Lowest energy at 2/3 flux quantum per cell in a rectangular lattice with plane group pm

A spinless charge in the infinite plane has H = (−i∇ − A)² + V, with

V = 0.1 C₁ − 0.1 C₂ + 0.2 C₃
C₁ = cos y
C₂ = cos x
C₃ = cos x sin y

The coordinates are the phases bᵢ·r of the cell's reciprocal basis, so ∇² = ∂x² + 0.75∂y², with energies in units of ħ²b₁²/2m. Reciprocal vectors G = (h, j) have integer entries, and |G|² = h² + 0.75j². Lengths are in units of 1/b₁. The field B = curl A is uniform, and B times the cell's area is 2π × 2/3. Bound the bottom E₀ of the spectrum.

Bounds are rounded outwards (lower ones down, upper ones up) unless marked ≈, and the factors exp(−X/2) and √(1 − exp(−X)) below are rounded up. Percentages come from the printed numbers.

The cell's area is 4π²/√0.75, so B ≈ 0.09188815, and without V the Landau levels are (2n + 1)B. Term by term V ≥ −(0.1×1 + 0.1×1 + 0.2×1) = −0.4, and subdividing the cell proves V ≥ v = −0.324. Hence E₀ ≥ B + v ≥ −0.2322. By the diamagnetic inequality, E₀ is also at least its value with no field, which plane waves put above −0.0174. To mix the two, let K = (−i∇ − A)² ≥ B and write H = 0.6K + (0.4K + V). The bracket is at least the bottom of −0.4∇² + V, which plane waves put above −0.0433. So E₀ ≥ 0.6B − 0.0433 ≥ 0.0118, better than either.

Let P project on the lowest Landau level. It turns a wave exp(iG·r) into exp(−X/2) times a unitary, with X = |G|²/2B. These are the waves of V and V²:

wave | G² | sum of coefficients' sizes ≤ | X | exp(−X/2) ≤
C₁ | 0.75 | 1 | 4.081 | 0.130
C₂ | 1 | 1 | 5.44 | 0.066
C₃ | 1.75 | 1 | 9.52 | 0.009
C₄ = sin y | 0.75 | 1 | 4.081 | 0.130
C₅ = cos x cos y | 1.75 | 1 | 9.52 | 0.009
C₆ = cos 2y | 3 | 1 | 16.3 | 0.001
C₇ = cos 2x | 4 | 1 | 21.8 | 0.001
C₈ = cos x sin 2y | 4 | 1 | 21.8 | 0.001
C₉ = cos 2x sin y | 4.75 | 1 | 25.8 | 0.001
C₁₀ = cos 2x cos 2y | 7 | 1 | 38.1 | 0.001

So ‖PVP‖ ≤ 0.1×0.13 + 0.1×0.066 + 0.2×0.009 = 0.0214. Each wave leaks out of the level with amplitude √(1 − exp(−X)), so the squared coupling to higher levels is at most (0.1×0.992 + 0.1×0.998 + 0.2×1)² ≤ 0.1593. It's also at most ‖PV²P‖, and
V² = 0.02 − 0.02 C₄ − 0.02 C₅ − 0.005 C₆ + 0.015 C₇ + 0.02 C₈ − 0.02 C₉ − 0.01 C₁₀
makes that at most 0.02 + 0.02×0.13 + 0.02×0.009 + 0.005×0.001 + 0.015×0.001 + 0.02×0.001 + 0.02×0.001 + 0.01×0.001 ≤ 0.0229. The two blocks of H are at least B − 0.0214 ≥ 0.07048 and 3B + v ≥ −0.04834. The 2×2 matrix with that diagonal and squared coupling 0.0229 gives E₀ ≥ −0.1516, which is no improvement. From above, the level's Gaussian state damps each wave by exp(−X). Centred at (0, 1)π, where C₁ ≈ −1.00, C₂ ≈ 1.00 and C₃ ≈ 0, it gives E₀ ≤ 0.0898.

The unitaries for (1, 0) and (0, 1) commute up to exp(±2πi × 3/2), so they reduce to 2×2 clock and shift matrices, times phases exp(iθ₁) and exp(iθ₂). Now let P keep N levels. At each θ, Ritz's method gives an upper bound. Any E < (2N + 1)B + v is a lower one if no eigenvalue falls below it on subtracting [PV²P − (PVP)²]/[(2N + 1)B + v − E] (Schur). The best state's energy is stationary in θ, so a grid of half-spacing δ misses it by at most ½Σ|V(G)|(|h| + |j|)²δ² ≈ 0.500δ², an allowance that the lower bounds include.

N | (2N + 1)B + v | E₀ ≥ | E₀ ≤ | width/(B − E₀) | allowance for θ | time
1 | −0.05 | −0.1488 | 0.0774 | 667% | 0.0038 | 0.2 s
2 | 0.14 | −0.0407 | 0.0772 | 348% | 0.00042 | 1.4 s
4 | 0.50 | 0.0334 | 0.0720 | 114% | 0.00042 | 1.3 s
8 | 1.24 | 0.0548 | 0.0632 | 25% | 4.7×10⁻⁵ | 3.1 s
32 | 5.65 | 0.0579799 | 0.0579875 | 0.022% | 5.2×10⁻⁶ | 12 s

So 0.0579799 ≤ E₀ ≤ 0.0579875, and the lattice lowers the energy by between 0.0339006 and 0.0339083. At other fields:

flux quanta | B | E₀ | B − E₀
0 | 0 | [−0.0174, −0.0173] | [0.0173, 0.0174]
2/3 | 0.09188815 | [0.0579799, 0.0579875] | [0.0339006, 0.0339083]
1 | 0.13783 | [0.0822, 0.0823] | [0.0555, 0.0557]
2 | 0.27566 | [0.1973, 0.1975] | [0.0781, 0.0784]